Finite-size gap criteria for an anisotropic spin-½ ladder with an exact ground state

On an infinite chain with the rung singlet |s⟩ and the rung triplets |+⟩, |0⟩, |−⟩, Ω has amplitudes ⋯A(s₁)A(s₂)⋯, where
A(s) = [[1,0], [0,1]]
A(+) = [[0,18], [0,0]]
A(0) = [[4,0], [0,−4]]
A(−) = [[0,0], [−1,0]]
In H = Σhᵢ, each h projects 2 adjacent sites on the kernel of their density matrix in Ω. Bound the bulk gap Δ.

All bounds are rounded outwards (lower ones down, upper ones up). The percentage width comes from the printed bounds, as does the percentage after “at least”, which is rounded down.

The entries of A(s₁)A(s₂) give the 2-site states that occur in Ω:
(1,1): |ss⟩ + 4|s0⟩ − 18|+−⟩ + 4|0s⟩ + 16|00⟩
(1,2): 18|s+⟩ + 18|+s⟩ − 72|+0⟩ + 72|0+⟩
(2,1): −|s−⟩ + 4|0−⟩ − |−s⟩ − 4|−0⟩
(2,2): |ss⟩ − 4|s0⟩ − 4|0s⟩ + 16|00⟩ − 18|−+⟩
They span 4 of 16 dimensions. Products of length 1 span all 2×2 matrices and 2 sites have exactly 4 zero-energy states. So on any longer stretch those differ only by their end indices, and Ω is the infinite chain's only one. The range of h is the orthogonal complement, spanned by these orthogonal vectors (squared norms in brackets):
φ₁ = |++⟩ (1)
φ₂ = |−−⟩ (1)
φ₃ = |s0⟩ − |0s⟩ (2); φ₄ = 2|ss⟩ + |+−⟩ + |00⟩ + |−+⟩ (7); φ₅ = 9|s0⟩ + 4|+−⟩ + 9|0s⟩ − 4|−+⟩ (194); φ₆ = 50|ss⟩ − 31|+−⟩ − 38|00⟩ − 31|−+⟩ (5866)
φ₇ = |s+⟩ − |+s⟩ (2); φ₈ = |+0⟩ + |0+⟩ (2); φ₉ = 4|s+⟩ + 4|+s⟩ + |+0⟩ − |0+⟩ (34)
φ₁₀ = |s−⟩ − |−s⟩ (2); φ₁₁ = |0−⟩ + |−0⟩ (2); φ₁₂ = 4|s−⟩ + |0−⟩ + 4|−s⟩ − |−0⟩ (34)

H² is H plus anticommutators, and only those of overlapping terms can be negative. Projectors obey {h₁,h₂} ≥ −c(h₁ + h₂), where c² is the largest eigenvalue x < 1 of h₁h₂. Its distinct blocks with such an x above 0, with the inner products of the unnormalized vectors:
On the 20 states connected to |sss⟩ h₁ and h₂ have ranks 14 and 14; x = 0.166
On the 15 states connected to |ss+⟩ h₁ and h₂ have ranks 11 and 11; x = 0.178
φ₁|s⟩, φ₁|0⟩, φ₇|+⟩, φ₈|+⟩, φ₉|+⟩ against |s⟩φ₁, |0⟩φ₁, |+⟩φ₇, |+⟩φ₈, |+⟩φ₉: [[0,0,−1,0,4], [0,0,0,1,1], [1,0,−1,0,−4], [0,1,0,1,−1], [4,−1,4,1,15]]; (1156x − 225)(x − 1)⁴ = 0; x = 225/1156
So c ≤ 15/34: H² ≥ (1 − 2c)H gives Δ ≥ 2/17.

Finite-size criteria. Let εₘ be the least nonzero level of m consecutive terms. Here ε₅ ≥ 0.3429, so for weights wⱼ the translates of (Σwⱼhⱼ)² sum to at least ε₅(Σwⱼ)²H/5, by Cauchy–Schwarz. That sum counts the products of terms n apart with weight qₙ = Σwⱼwⱼ₊ₙ. Compared with q₁H², it lacks only products of commuting terms, which are ≥ 0, and h² = h bounds its excess.
Knabe's flat weights: w = (1, 1, 1, 1, 1), q = (5, 4, 3, 2, 1), so 4H² + H ≥ (5²/5)·0.3429H, and Δ ≥ 0.178.
Gosset and Mozgunov's j(m + 1 − j): w = (5, 8, 9, 8, 5), q = (259, 224, 154, 80, 25), so 224H² + 35H ≥ (35²/5)·0.3429H, and Δ ≥ 0.218.

The transfer map E(X) = ΣA(s)XA(s)ᵀ is [[17,324], [1,17]] on X₁₁,X₂₂ and −15 on X₁₂ (likewise transposed). From (x + 15)²(x + 1)(x − 35) = 0 its top eigenvalue is λ = 35, with left eigenvector L = diag(1, 18) and right R = diag(18, 1). The next in modulus is −15, so the correlation length is 1.18.

Upper bound. Superpose, with phases zˣ = e^(ikx), the states in which site x has B in place of A, where B(s) = e₁₂, B(+) = 0, B(0) = −4e₁₂, B(−) = −e₁₁ in matrix units eᵢⱼ. A term of H feels only the copies with B under it, and each φ with N ≠ 0 contributes:
φ | N = ⟨φ|BA + zAB⟩ | tr(N†LNR)/‖φ‖²
φ₂ | ze₂₁ | 324
φ₃ | −8ze₁₂ | 32
φ₄ | −14ze₁₂ | 28
φ₆ | 658ze₁₂ | 30926/419
φ₁₀ | −ze₁₁ + ze₂₂ | 18
φ₁₁ | −4ze₁₁ + 4ze₂₂ | 288
φ₁₂ | −8ze₁₁ − 8ze₂₂ | 1152/17
The sum 831.6, over λ²tr(LR) = 44100, is the energy per site: 0.01886 at k = π. Copies 0,1,2,3 sites apart overlap by 1/36, −1/84, 1/196, −3/1372, and the Fourier sum of all overlaps is the squared norm per site, 5/72. So Δ ≤ 0.272. The single mode Σₓe^(ikx)(Oₓ − ⟨O⟩)Ω with O = |0⟩⟨+| and k = π gives 0.506. Optimizing B on 1, 2, 3, 4 sites (12, 48, 192, 768 parameters, 3 s) gives Δ ≤ 0.2711, 0.2679, 0.2677, 0.2676 at k = π.

The lower bounds from each length follow. A semidefinite program also finds a γ for which H² − γH splits into positive m-term pieces and positive distant products, so Δ ≥ γ.
m | largest matrix | εₘ ≥ | Knabe | Gosset–Mozgunov | unknowns in the program | γ | seconds
2 | 20 | 19/34 | 2/17 | 2/17 | 24 | 0.156 | 0.05
3 | 70 | 0.4299 | 0.144 | 0.180 | 425 | 0.247 | 0.3
4 | 252 | 0.3735 | 0.164 | 0.206 | 6312 | 0.2627 | 58
5 | 924 | 0.3429 | 0.178 | 0.218 | – | not run | 3

So 0.2627 ≤ Δ ≤ 0.2676, a width of 1.8% of the upper bound. The level ε₅ exceeds Δ by at least 28%.

Multiplying A(s) by t and rebuilding h gives these brackets, from γ on 3 terms and B on 3 sites:
t | correlation length | Δ
1/3 | 1.31 | 0.183 to 0.221
1/2 | 1.29 | 0.194 to 0.228
1 | 1.18 | 0.247 to 0.268
2 | 0.868 | 0.423 to 0.426
3 | 0.551 | 0.680 to 0.682